Sturmian bounds for H₆⁵⁺ as a flat double fork

Nucleus 1 (charge 1) is at (0,0,1.5); nucleus 2 (charge 1) is at (0,0,−1.5); nuclei 3,4 (charge 1) are at height z = 4, 1.25 from the z axis, at azimuths 0° and 180°; nuclei 5,6 (charge 1) are at height z = −4, 1.25 from the z axis, at azimuths 0° and 180°. They are held fixed. An electron in ℝ³, at distances r₁, …, r₆ from them, has H = −½Δ − 1/r₁ − … − 1/r₆ in atomic units. We enclose its ground energy E.

Bounds are rounded outwards (lower ones down, upper ones up), and the ratios Mv/v up for E's lower bound and down for its upper one. Gaps and percentages of −E come from the printed bounds.

The point group D₂h makes the sites within {1,2} and {3–6} equivalent. The table gives the distances Rᵢⱼ, the potential of the other charges Zⱼ, and ⟨H⟩ (rounded up) in each nucleus's own 1s orbital. Distances, overlaps and matrices are shown rounded, but used unrounded.
site | to 1 | to 2 | to 3 | to 4 | to 5 | to 6 | Σ Zⱼ/Rᵢⱼ | 1s energy
1 | 0 | 3 | 2.80 | 2.80 | 5.64 | 5.64 | 1.40 | −1.88
3 | 2.80 | 5.64 | 0 | 2.5 | 8 | 8.38 | 1.18 | −1.66
Site 1 gives E ≤ −1.88, and merging all 6 units of charge gives E ≥ −18.

In the inner product of −½Δ + k²/2, k/rᵢ = Σₙ Pᵢₙ/n, where Pᵢₙ projects on the n² Sturmians of shell n about site i (hydrogen orbitals, all with exponent k). So H ≥ −k²/2 exactly when K = Σ ZᵢPᵢₙ/n is at most k (Birman–Schwinger). Past shell N, replacing 1/n by 1/(N+1) raises K and gives a lower bound on E, while replacing it by 0 gives an upper bound. As Σₙ Pᵢₙ = 1, either leaves a finite matrix.

For N = 1, K ≤ 3 + ½Σ ZᵢPᵢ₁, and that sum's nonzero eigenvalues are those of Mᵢⱼ = S(Rᵢⱼ)Zⱼ, with the overlap S(R) = (1+kR)e^(−kR). For a positive v, the top one lies between the least and greatest (Mv)ᵢ/vᵢ (Collatz–Wielandt). At k = 3.55, S(2.5) = 0.0014, S(2.80) = 0.00054 and the rest are under 0.0005. With v = 1 the greatest ratio is 1.002. So K ≤ 3 + 1.002/2 ≤ 3.55, and E ≥ −6.30125.
For the upper bound, K ≥ Σ ZᵢPᵢ₁. At k = 1.3, S(2.5) = 0.165, S(2.80) = 0.122, S(3) = 0.099, S(5.64) = 0.0054 and the rest are under 0.0005. Here are M, with its columns summed over equivalent sites, and a v:
M | 1,2 | 3–6 | v | Mv/v
1 | 1.099 | 0.256 | 5 | 1.303
3 | 0.128 | 1.165 | 4 | 1.325
So K reaches 1.303 ≥ 1.3, and E ≤ −0.845.

More shells, with k tuned, give these bounds in interval arithmetic. Only functions invariant under D₂h are needed, as the ground state is positive.
N | functions | tail 6/(N+1) | lower | upper | gap/(−E) | time
1 | 2 | 3 | −6.13 | −0.85 | 266% | 10 ms
2 | 7 | 2 | −3.59 | −1.14 | 124% | 10 ms
3 | 17 | 3/2 | −2.67 | −1.41 | 64% | 10 ms
4 | 33 | 6/5 | −2.32 | −1.57 | 38% | 20 ms
6 | 90 | 6/7 | −2.08 | −1.81 | 14% | 20 ms
8 | 190 | 2/3 | −2.014 | −1.923 | 4.6% | 50 ms
12 | 567 | 6/13 | −1.995 | −1.975 | 1.0% | 0.3 s
16 | 1260 | 6/17 | −1.9904 | −1.9823 | 0.41% | 1.7 s
18 | 1755 | 6/19 | −1.9896 | −1.9837 | 0.30% | 3.9 s
From N = 12 to 18 the gap falls like N^−3.0. The upper bound passes site 1's −1.88 by N = 8. An uncertified Ritz calculation in 294 Gaussians gives −1.9874.

A cut only misprices the weight beyond it. Here, uncertified, are the N = 18 trial state's weights ⟨Pᵢₙ⟩ in percent, the Gaussians' ⟨1/rᵢ⟩ = −∂E/∂Zᵢ, and the same derivative of the N = 2 lower bound.
site | n=1 | 2 | 3 | 4 | 5 | 6 | n>6 | ⟨1/rᵢ⟩ | at N=2
1 | 28.1 | 17.5 | 13.7 | 14.7 | 12.3 | 6.7 | 7.0 | 0.611 | 1.11
3 | 4.6 | 7.9 | 13.7 | 15.5 | 11.8 | 9.1 | 37.4 | 0.311 | 1.19
So ⟨−½Δ⟩ ≈ −1.987 + 2×0.611 + 4×0.311 ≈ 0.48. Cutting only some sites from 12 shells to 2 drops the lower bound from −1.995 to −3.104 for {3–6} (56% of −E) and −2.245 for {1,2} (13%).

Changing the charge of {3–6}, at N = 12:
charge | E
0.25 | [−1.1696, −1.1627]
0.5 | [−1.432, −1.421]
0.75 | [−1.702, −1.689]
1 | [−1.995, −1.975]
1.25 | [−2.361, −2.309]
1.5 | [−2.86, −2.71]
E is concave in it, with slope −4⟨1/r₃⟩. So the chords from 1 to 0.75 and 1.25 prove 0.27 ≤ ⟨1/r₃⟩ ≤ 0.386.